Is there a gap in a qutrit chain with the move 02 ↔ 11?

Each site of an infinite chain has the states |0⟩, |1⟩, |2⟩, and H = Σhᵢ, where hᵢ acts on 2 consecutive sites as P₁ + P₂, with orthogonal projectors on
P₁: 3|02⟩ + 2|11⟩
P₂: the span of |01⟩, |12⟩, |22⟩
Bound Δ, the infimum of the positive spectrum over all finite defects and domain walls between zero-energy states.

All bounds are rounded outwards (lower ones down, upper ones up). The percentage width comes from the printed bounds.

The moves conserve the count N(1) + 2N(2). Up to period 3, the repeating pattern on which no term acts is 0.

Upper bounds. H maps a finite defect in such patterns only to other shapes and positions of it, and any positive level among these is at least Δ. A search of thousands of defects for low levels gave these examples:
- …000 22 000… and …000 112 000… form a closed class, which stays in place. On it 13H = [[22,6], [6,30]]. Here the lowest level is (26 − 2√13)/13 ≤ 1.446.
- …000 1 000… cannot move. On it H = 1.
- …000 2 000… and …000 11 000… form a closed class, which stays in place. On it 13H = [[9,6], [6,17]]. Here the lowest level is (13 − 2√13)/13 ≤ 0.4453.

On 3 sites, h₁+h₂ splits the strings on which it acts into connected classes:
001 (and 8 more with this spectrum): 1
002 011: [[9,6], [6,17]]/13, characteristic polynomial 13x² − 26x + 9, eigenvalues (13 − 2√13)/13, (13 + 2√13)/13
012 (and 2 more with this spectrum): 2
020 110 (and 1 more with this spectrum): [[9,6], [6,4]]/13, eigenvalues 0, 1
021 102 111: [[9,0,6], [0,9,6], [6,6,8]]/13, eigenvalues 0, 9/13, 17/13
022 112: [[22,6], [6,17]]/13, eigenvalues 1, 2

A short certificate, checked exactly, is M = {h₁,h₂} + ΣᵢΣ_P aᵢ(P) Pᵢ ≥ 0, where h = ΣP:
projector | a₁, a₂ | 1 − Σa
P₁ | 8/39, 6/13 | 1/3
P₂ | 2/3, 0 | 1/3
The anticommutators have total weight 1 at distance 1, as in H², and farther terms commute and have products ≥ 0. So the translates of M add up to at most H² − (1/3)H, and Δ ≥ 1/3. On each class of connected states on which a term acts, M is
001 (and 3 more with this spectrum): 0
002 011: [[162,342], [342,722]]/507, eigenvalues 0, 68/39
010 (and 4 more with this spectrum): 2/3
012 (and 2 more with this spectrum): 8/3
020 110: [[72,48], [48,32]]/507, eigenvalues 0, 8/39
021 102 111: [[72,108,120], [108,162,180], [120,180,200]]/507, eigenvalues 0 (×2), 434/507
022 112: [[774,516], [516,344]]/507, eigenvalues 0, 86/39
202 211: [[54,36], [36,24]]/169, eigenvalues 0, 6/13

Lower bounds. Let εₘ be the least nonzero level of m consecutive terms with open ends. Terms more than 1 apart commute, so their products are ≥ 0, and ‖h‖ ≤ 1. Squaring the block and adding its translates, as Knabe did, then gives Δ ≥ (mεₘ − 1)/(m − 1). Gosset and Mozgunov's weights j(m + 1 − j) on the terms give (28/27)(ε₆ − 3/28) at m = 6. More flexibly, a semidefinite program makes Σᵢⱼhᵢhⱼ/(m − |i − j|) − γΣhᵢ/m + Y⊗1 − 1⊗Y ≥ 0 on the block, where Y acts on the excited states of m − 1 terms, within each class of strings that they connect. Over all translates Y cancels and only distant products are missing, so H² ≥ γH and Δ ≥ γ.
m | largest matrix | εₘ ≥ | in the class of | Knabe | Gosset–Mozgunov | unknowns in Y | γ | seconds
2 | 3 | 0.4452 | 002 | none | none | 4 | 0.333 | 0.05
3 | 5 | 0.4452 | 0002 | 0.1678 | 0.201 | 23 | 0.445299 | 0.2
4 | 8 | 0.4452 | 00002 | 0.260 | 0.291 | – | not run | 0.06
5 | 13 | 0.4452 | 000002 | 0.3065 | 0.330 | – | not run | 0.2
6 | 21 | 0.4452 | 0000002 | 0.334 | 0.350 | – | not run | 0.4

What mattered at m = 3. Each version of that inequality is limited by a worst block state (uncertified), whose products at distance 0, 1, … add up to about the best γ, in units of its energy. With Y = 0 it has 13, 50, 37% of its energy on successive terms (averaged over degenerate states), whereas Y forces equal shares.
version | % of its energy in the leading parts of h | products by distance | γ
Y = 0 | P₁: 50, P₂: 50 | 1.000, −0.832, ≈0 | 0.1679
no products beyond distance 1 | P₁: 68, P₂: 32 | 1.000, −0.654 | 0.346
full | P₁: 50, P₂: 50 | 1.000, −0.555, ≈0 | 0.445299

So 0.445299 ≤ Δ ≤ 0.4453, a width of under 0.001% of the upper bound.